Weighted cluster bounds for the spinless t–V model on a chain with four-rings and five sites per cell at n = 1/5

Spinless fermions move on an infinite one-dimensional lattice with sites A, B, C, D and E in each cell. Each cell's bonds, with the far end's cell offset in brackets, are of three types:
  α: A–C, B–C
  β: A–E, B–E
  γ: C–D, C–D(1)
Coordination numbers are 2 for A, B, D and E, and 4 for C.

  H = Σ_bonds [−t T_ij + V n_i n_j],

with T_ij = c†_i c_j + h.c. and n_i = c†_i c_i. Here t = 1 and V = −1. There are n = 1/5 fermions per site, or 1 per cell, and e is the ground-state energy per site. How well do clusters of 2 to 14 sites bound e from below?

Bounds are rounded outwards (lower ones down, upper ones up), and levels are rounded down unless marked “about”. Unless stated otherwise, gaps and percentages come from the printed numbers.

Single bonds. Sharing each site's terms equally among its bonds writes H − μ Σ n_i, with μ = −2.8, as a sum of two-site operators h.
  α, 2 per cell (1 = A, 2 = C): h = −T_12 − n_1 n_2 + 1.4 n_1 + 0.7 n_2. With N = 0 to 2 fermions the lowest levels are 0, 1.05 − 0.05√449 ≥ −0.0095 and 1.1.
  β, 2 per cell (1 = A, 2 = E): h = −T_12 − n_1 n_2 + 1.4(n_1 + n_2). The levels are 0, 0.4 and 1.8.
  γ, 2 per cell (1 = C, 2 = D): h = −T_12 − n_1 n_2 + 0.7 n_1 + 1.4 n_2. The levels are 0, 1.05 − 0.05√449 ≥ −0.0095 and 1.1.
A cell has ⟨Σ n_i⟩ = 1, so e ≥ [2 × (−0.0095) + 2 × (0) + 2 × (−0.0095) − 2.8]/5 = −0.5676.

Upper bounds come from trial states. Uncorrelated sites, filled at random, have energy −0.048. A Hartree–Fock state with about equal densities on equivalent sites gives e ≤ −0.470444. A matrix-product state of bond dimension 16 gives e ≤ −0.472158. A gap is the distance from a lower bound to −0.472158, relative to the energy −0.048 + 0.472158 = 0.424158 gained over the uncorrelated sites.

Anderson's clusters. Averaging a ground state over the lattice's symmetries keeps its energy and gives equivalent terms equal means. The equivalent sites are A ~ B. So if a cluster operator h has the same total coefficient, for each type of term, as one cell of H − μ Σ n_i, then 5e − μ = ⟨h⟩, which is at least the lowest level λ of h over all sectors of particle number. Each bound has its own best μ, and a cluster's means refer to a mixture of the lowest states of h with the right density. Several clusters (I, II, …) may share h, and then their λ add. In equal sharing, each of them counts once for every symmetric copy that it has per cell. The table gives the lower bound on e when each total is shared equally, and when the shares are optimized. Sites are named by position, so B1 is site B of cell 1.
row | sites | shape | bonds | largest sector | equal weights | optimized | gap | seconds
(a) | A0 C0 E0; A0 C0 D0 | path; path | 1α 1β; 1α 1γ | 3 | −0.565686 | −0.522626 | 12% | <0.1
(b) | A0 C0 E0; C0 C1 D1 | path; path | 1α 1β; 2γ | 3 | −0.520981 | −0.520981 | 12% | <0.1
(c) | A0 C0 D0 E0 | path | 1α 1β 1γ | 6 | −0.522626 | −0.522626 | 12% | <0.1
(d) | A0 B0 C0 D0 E0 | 4-ring, one dangling site | 2α 2β 1γ | 10 | −0.522626 | −0.522626 | 12% | <0.1
(e) | A0 B0 C0 D0 E0 D1 | 4-ring, two dangling sites | 2α 2β 2γ | 20 | −0.485710 | −0.485710 | 3.2% | <0.1
(f) | A0 B0 C0 D0 E0 C1 D1 | 4-ring, three dangling sites | 2α 2β 3γ | 35 | −0.512073 | −0.475396 | 0.76% | 0.1
(g) | A0 B0 C0 E0 A1 B1 C1 D1 | 4-ring, four dangling sites | 4α 2β 2γ | 70 | −0.501832 | −0.486357 | 3.3% | 0.1
(h) | C0 A1 B1 C1 D1 E1 C2 D2 | 4-ring, four dangling sites | 2α 2β 4γ | 70 | −0.508511 | −0.473701 | 0.36% | 0.1
(i) | A0 B0 C0 E0 A1 B1 C1 D1 E1 | two 4-rings | 4α 4β 2γ | 126 | −0.485009 | −0.485009 | 3.0% | <0.1
(j) | A0 B0 C0 D0 E0 A1 B1 C1 D1 E1 | two 4-rings, one dangling site | 4α 4β 3γ | 252 | −0.495465 | −0.475313 | 0.74% | 0.4
(k) | A0 B0 C0 D0 E0 A1 B1 C1 D1 E1 C2 D2 | two 4-rings, three dangling sites | 4α 4β 5γ | 924 | −0.497042 | −0.473035 | 0.21% | 2
(l) | A0 B0 C0 E0 A1 B1 C1 D1 E1 A2 B2 C2 D2 E2 | three 4-rings | 6α 6β 4γ | 3432 | −0.479679 | −0.473433 | 0.30% | 3
With equal weights (c), (d), (f), (g), (h), (j) and (k) each lose to some smaller cluster. Optimized, (f) with 7 sites beats every equal-weight row.

Number the sites as listed, from 1. Row (a) has bonds α 12, β 13 in I and α 12, γ 23 in II. Its optimized weights, at μ = −2.61, round to
  h on I = −0.33 T_12 − 2 T_13 − 0.67 n_1 n_2 − 2 n_1 n_3 + 2.13 n_1 + 0.18 n_2 + 2.61 n_3.
  h on II = −1.67 T_12 − 2 T_23 − 1.33 n_1 n_2 − 2 n_2 n_3 + 3.09 n_1 + 2.43 n_2 + 2.61 n_3.
With 0, 1, 2, … fermions the lowest levels are about 0.000, −0.002, 0.12, 2.25 on I; 0.000, −0.003, 1.79, 4.80 on II. The proved minima give e ≥ [−0.001539 − 0.002728 − 2.61]/5 ≥ −0.522854. A separate certificate, not shown, has less rounded coefficients, and its own minima over all particle numbers give −0.522626.

Row (h) has bonds α 24 34, β 26 36, γ 15 45 48 78. In its certificate, at μ = −1.689, h is the sum over rows of the coefficient times the average of the operators.
operators | equal share | mean at equal shares (uncertified) | optimized coefficient, rounded
T_ij on γ bonds, total −2:
  T_15, T_78 | 1/2 | 0.29 | −0.528
  T_45, T_48 | 1/2 | 0.36 | −1.472
n_i n_j on γ bonds, total −2:
  n_1 n_5, n_7 n_8 | 1/2 | 0.005 | −0.634
  n_4 n_5, n_4 n_8 | 1/2 | 0.07 | −1.366
n_i on C, total 1.689:
  n_1, n_7 | 2/3 | 0.13 | 0.304
  n_4 | 1/3 | 0.53 | 1.385
The terms that leave no choice add −2(T_24 + T_34)/2 − 2(T_26 + T_36)/2 − 2(n_2 n_4 + n_3 n_4)/2 − 2(n_2 n_6 + n_3 n_6)/2 + 3.378(n_2 + n_3)/2 + 1.689(n_5 + n_8)/2 + 1.689 n_6.
The levels are about 0.00, −0.680, −0.680, −0.679, −0.47, −0.15, 0.45, 0.94, 2.44. The proved minimum gives e ≥ [−0.679516 − 1.689]/5 ≥ −0.473704. A separate certificate with less rounded coefficients gives −0.473701. Equal weights let ⟨n_4⟩ exceed ⟨n_1⟩ by 0.40, and the optimum brings both to about 0.39.

Reweighting (h) gains 0.034810, or 96% of its gap at equal weights. By the unrounded bounds of separate runs, reweighting only n_i gives 78% of that gain, only n_i n_j gives 33% and only T_ij gives 2%. Reweighting all but n_i gives 56%, all but n_i n_j gives 99% and all but T_ij gives 89%.

Result: −0.473035 ≤ e ≤ −0.472158, a gap of 0.21%. The lower bound comes from row (k), by a separate certificate that is not shown.